Consistent marginals for the spin-(½, ½, ½, 1) Heisenberg chain of linear tetramers

Each cell n ∈ ℤ has spins aₙ, bₙ, cₙ and dₙ of lengths ½, ½, ½ and 1 (ħ = 1), and

H = Σₙ [aₙ·bₙ + cₙ·dₙ − 0.25 bₙ·cₙ + 0.5 dₙ·aₙ₊₁].

Bound the ground-state energy per cell, e, by requiring a cluster's density matrix to look translation invariant.

Gaps and percentages come from the printed, rounded numbers, unless stated otherwise.

On the consecutive sites b₁, c₁, d₁, a₂, b₂, c₂, d₂ (written b₁…d₂), sharing each term equally among its copies gives

K = a₂·b₂ + (1/2) (c₁·d₁ + c₂·d₂ + d₁·a₂) − (1/8) (b₁·c₁ + b₂·c₂),

whose translates add up to H. The lowest sectors of K begin at −1.90741 for total spin ½ (19 multiplets), −1.866 for 3/2 (24) and −1.205 for 5/2 (16). So e ≥ −1.9075 (bounds are verified and rounded outwards). Averaged over translations, the true state has the same reduced density matrix (marginal) on b₁c₁d₁ and b₂c₂d₂, and minimizing ⟨K⟩ under that condition raises the bound to −1.8967. To see what matters, each row below requires one more operator to have the same mean on all its copies in the cluster. Each was picked for its gain and simplicity, from up to 13 tried at that step.

operator | copies' means in the previous optimal density matrix | e ≥ | part of the full gain so far | lost if only this row is dropped (from unrounded values)
bₙ·cₙ | 0.23, 0.06 | −1.9005 | 65% | 0.4%
cₙ·dₙ | −0.984, −0.998 | −1.8973 | 94% | 34%
bₙ·dₙ | −0.466, −0.422 | −1.8967 | 100% | 5%

The multipliers of these conditions add terms that cancel between translates. Rounded, they give the certificate

K′ = a₂·b₂ + 0.94 c₁·d₁ + 0.06 c₂·d₂ − 0.155 b₁·c₁ − 0.095 b₂·c₂ + 0.5 d₁·a₂ − 0.025 b₁·d₁ + 0.025 b₂·d₂.

The lowest sectors of K′ begin at −1.8967 for total spin ½, −1.868 for 3/2 and −1.782 for 5/2. So e ≥ −1.8967.

Matrix-product states of bond dimension χ give e ≤ −1.871 (χ = 2), −1.8847 (χ = 4), −1.8871 (χ = 8) and −1.8874 (χ = 16 to 32). The best product state found has −1.0625, so the correlation energy is about 0.8249. The table's three lower bounds impose no condition, equal means for the terms of H, and equal marginals. The gap from the third to −1.8874 is given relative to the correlation energy.

best cluster tried of each length | states | no condition | terms of H | marginals | gap | time
c₁…c₂ | 48 | −1.902 | −1.902 | −1.902 | 1.8% | 0.08 s
a₁…b₂ | 96 | −1.979 | −1.899 | −1.899 | 1.4% | 0.09 s
b₁…d₂ | 288 | −1.9075 | −1.8973 | −1.8967 | 1.1% | 0.2 s
a₁…d₂ | 576 | −2.003 | −1.8967 | −1.8967 | 1.1% | 0.3 s
d₁…d₃ | 1728 | −1.901 | −1.8928 | −1.8913 | 0.47% | 0.9 s
c₁…d₃ | 3456 | −1.8937 | −1.8916 | −1.8906 | 0.39% | 3 s
a₁…c₃ | 4608 | −1.949 | −1.8930 | −1.8904 | 0.36% | 5 s

Hence −1.8904 ≤ e ≤ −1.8874. The lower bound comes from the marginals on a₁…c₃, by a separate certificate that is not printed. On a₁…c₃, operators outside H close 46% of the gap left at −1.8930.

uncertified mean | optimum on 7 spins | on 11 | trial state
aₙ·bₙ | −0.613 | −0.617 | −0.619
cₙ·dₙ | −0.991 | −0.991 | −0.991
bₙ·cₙ | 0.127 | 0.108 | 0.095
dₙ·aₙ₊₁ | −0.522 | −0.511 | −0.508
bₙ·dₙ | −0.433 | −0.352 | −0.295

The optimum has entropy 1.00 bits on b₁…d₂ but 1.74 on b₁c₁d₁, a drop that no translation-invariant state can have. On a₁…c₃ the drop is 0.35 bits.

With coefficient g on O = dₙ·aₙ₊₁, equal marginals within a₁…c₃ and freshly optimized trial states with χ ≤ 16 give:

g | e ≥ | e ≤ | product state | gap | ⟨O⟩ at the optimum | in the trial state
0.25 | −1.7920 | −1.7901 | −0.9375 | 0.22% | −0.270 | −0.264
0.5 | −1.8904 | −1.8874 | −1.0625 | 0.36% | −0.511 | −0.508
0.75 | −2.0422 | −2.0388 | −1.1875 | 0.40% | −0.690 | −0.690
1 | −2.2299 | −2.2265 | −1.3125 | 0.37% | −0.801 | −0.802
1.5 | −2.6614 | −2.6585 | −1.5625 | 0.26% | −0.907 | −0.908